Is there a gap in a four-state chain with the moves 02 ↔ 11, 13 ↔ 22 and 23 ↔ 32?

Each site of an infinite chain has the states |0⟩, |1⟩, |2⟩, |3⟩, and H = Σhᵢ, where hᵢ acts on 2 consecutive sites as P₁ + P₂ + P₃ + P₄, with orthogonal projectors on
P₁: |02⟩ − 2|11⟩
P₂: |13⟩ − 2|22⟩
P₃: 2|23⟩ − |32⟩
P₄: the span of |12⟩, |21⟩, |33⟩
Bound Δ, the infimum of the positive spectrum over all finite defects and domain walls between zero-energy states.

All bounds are rounded outwards (lower ones down, upper ones up). The percentage width comes from the printed bounds, as does the percentage after “at least”, which is rounded down.

The moves conserve the count N(1) + 2N(2) + 3N(3). Up to period 3, the repeating patterns on which no term acts are 0, 01, 03, 001, 003 and 031.

Upper bounds. H maps a finite defect in such patterns only to other shapes and positions of it, and any positive level among these is at least Δ. A search of hundreds of defects for low levels gave these examples:
- …000 2 000… and …000 11 000… form a closed class, which stays in place. On it 5H = [[1,−2], [−2,4]]. Here there is 1 zero mode, and the next level is 1.
- …000 13 000…, …000 22 000… and …000 112 000… form a closed class, which stays in place. On it 5H = [[1,−2,0], [−2,5,−2], [0,−2,9]]. Here the lowest level is (5 − 2√6)/5 ≤ 0.02021.
- …000 23 000…, …000 32 000…, …000 113 000… and …000 122 000… form a closed class, which stays in place. On it 5H = [[5,−2,−2,0], [−2,1,0,0], [−2,0,5,−2], [0,0,−2,9]]. Here the lowest level is at most 0.00460401, a root of 125x⁴ − 500x³ + 610x² − 220x + 1.

On 3 sites, h₁+h₂ splits the strings on which it acts into connected classes. Those with the lowest nonzero levels are:
013 022 112: [[1,−2,0], [−2,5,−2], [0,−2,9]]/5, characteristic polynomial (x − 1)(25x² − 50x + 1), eigenvalues (5 − 2√6)/5, 1, (5 + 2√6)/5
021 102 111: [[6,0,−2], [0,1,−2], [−2,−2,8]]/5, characteristic polynomial (x − 1)(25x² − 50x + 4), eigenvalues (5 − √21)/5, 1, (5 + √21)/5
023 032 113 122: [[5,−2,−2,0], [−2,1,0,0], [−2,0,5,−2], [0,0,−2,9]]/5, characteristic polynomial 125x⁴ − 500x³ + 610x² − 220x + 1, eigenvalues 0.00460, 0.641, 1.36, 2.00
123 132 213 222: [[9,−2,0,0], [−2,2,0,−2], [0,0,6,−2], [0,−2,−2,8]]/5, characteristic polynomial (x − 1)(x − 2)(25x² − 50x + 8), eigenvalues (5 − √17)/5, 1, (5 + √17)/5, 2
131 221 (and 1 more with this spectrum): [[1,−2], [−2,9]]/5, characteristic polynomial 5x² − 10x + 1, eigenvalues (5 − 2√5)/5, (5 + 2√5)/5
133 223 232 313 322: [[6,−2,0,0,0], [−2,8,−2,0,0], [0,−2,5,0,−2], [0,0,0,1,−2], [0,0,−2,−2,5]]/5, characteristic polynomial (x − 1)(625x⁴ − 2500x³ + 3025x² − 1050x + 4), eigenvalues 0.00385, 0.591, 1, 1.41, …
231 321: [[4,−2], [−2,6]]/5, characteristic polynomial 5x² − 10x + 4, eigenvalues (5 − √5)/5, (5 + √5)/5

Lower bounds. Let εₘ be the least nonzero level of m consecutive terms with open ends. Terms more than 1 apart commute, so their products are ≥ 0, and ‖h‖ ≤ 1. Squaring the block and adding its translates, as Knabe did, then gives Δ ≥ (mεₘ − 1)/(m − 1), which no length below makes positive. More flexibly, a semidefinite program makes Σᵢⱼhᵢhⱼ/(m − |i − j|) − γΣhᵢ/m + Y⊗1 − 1⊗Y ≥ 0 on the block, where Y acts on the excited states of m − 1 terms, within each class of strings that they connect. Over all translates Y cancels and only distant products are missing, so H² ≥ γH and Δ ≥ γ.
m | largest matrix | εₘ ≥ | in the class of | unknowns in Y | γ | seconds
2 | 5 | 0.00385 | 133 | 6 | fails (≈ −0.87) | 0.03
3 | 12 | 0.00385 | 1330 | 77 | fails (≈ −0.091) | 0.1
4 | 37 | 0.00385 | 13300 | 574 | fails (≈ −0.0024) | 0.7
5 | 109 | 0.00385 | 133000 | 4435 | 0.00460399 | 19

What mattered at m = 5. Each version of that inequality is limited by a worst block state (uncertified), whose products at distance 0, 1, … add up to about the best γ, in units of its energy. With Y = 0 it has 50, 50, ≈0, ≈0, ≈0% of its energy on successive terms (averaged over degenerate states), whereas Y forces equal shares.
version | % of its energy in the leading parts of h | products by distance | γ
Y = 0 | P₃: 50, P₂: 42, P₄: 8 | 1.000, −1.245, ≈0, ≈0, ≈0 | none
no products beyond distance 1 | P₁: 53, P₄: 42, P₂: 5 | 1.000, −1.317 | none
full | P₂: 48, P₄: 39, P₁: 11, P₃: 2 | 1.0000, −0.9954, ≈0, ≈0, ≈0 | 0.00460399

So 0.00460399 ≤ Δ ≤ 0.00460401, a width of under 0.001% of the upper bound. The level ε₅ ≤ 0.00386, with 50, 50, ≈0, ≈0, ≈0% of its energy on successive terms (averaged over its degenerate states), lies at least 16% below Δ: the ends put it inside the bulk gap.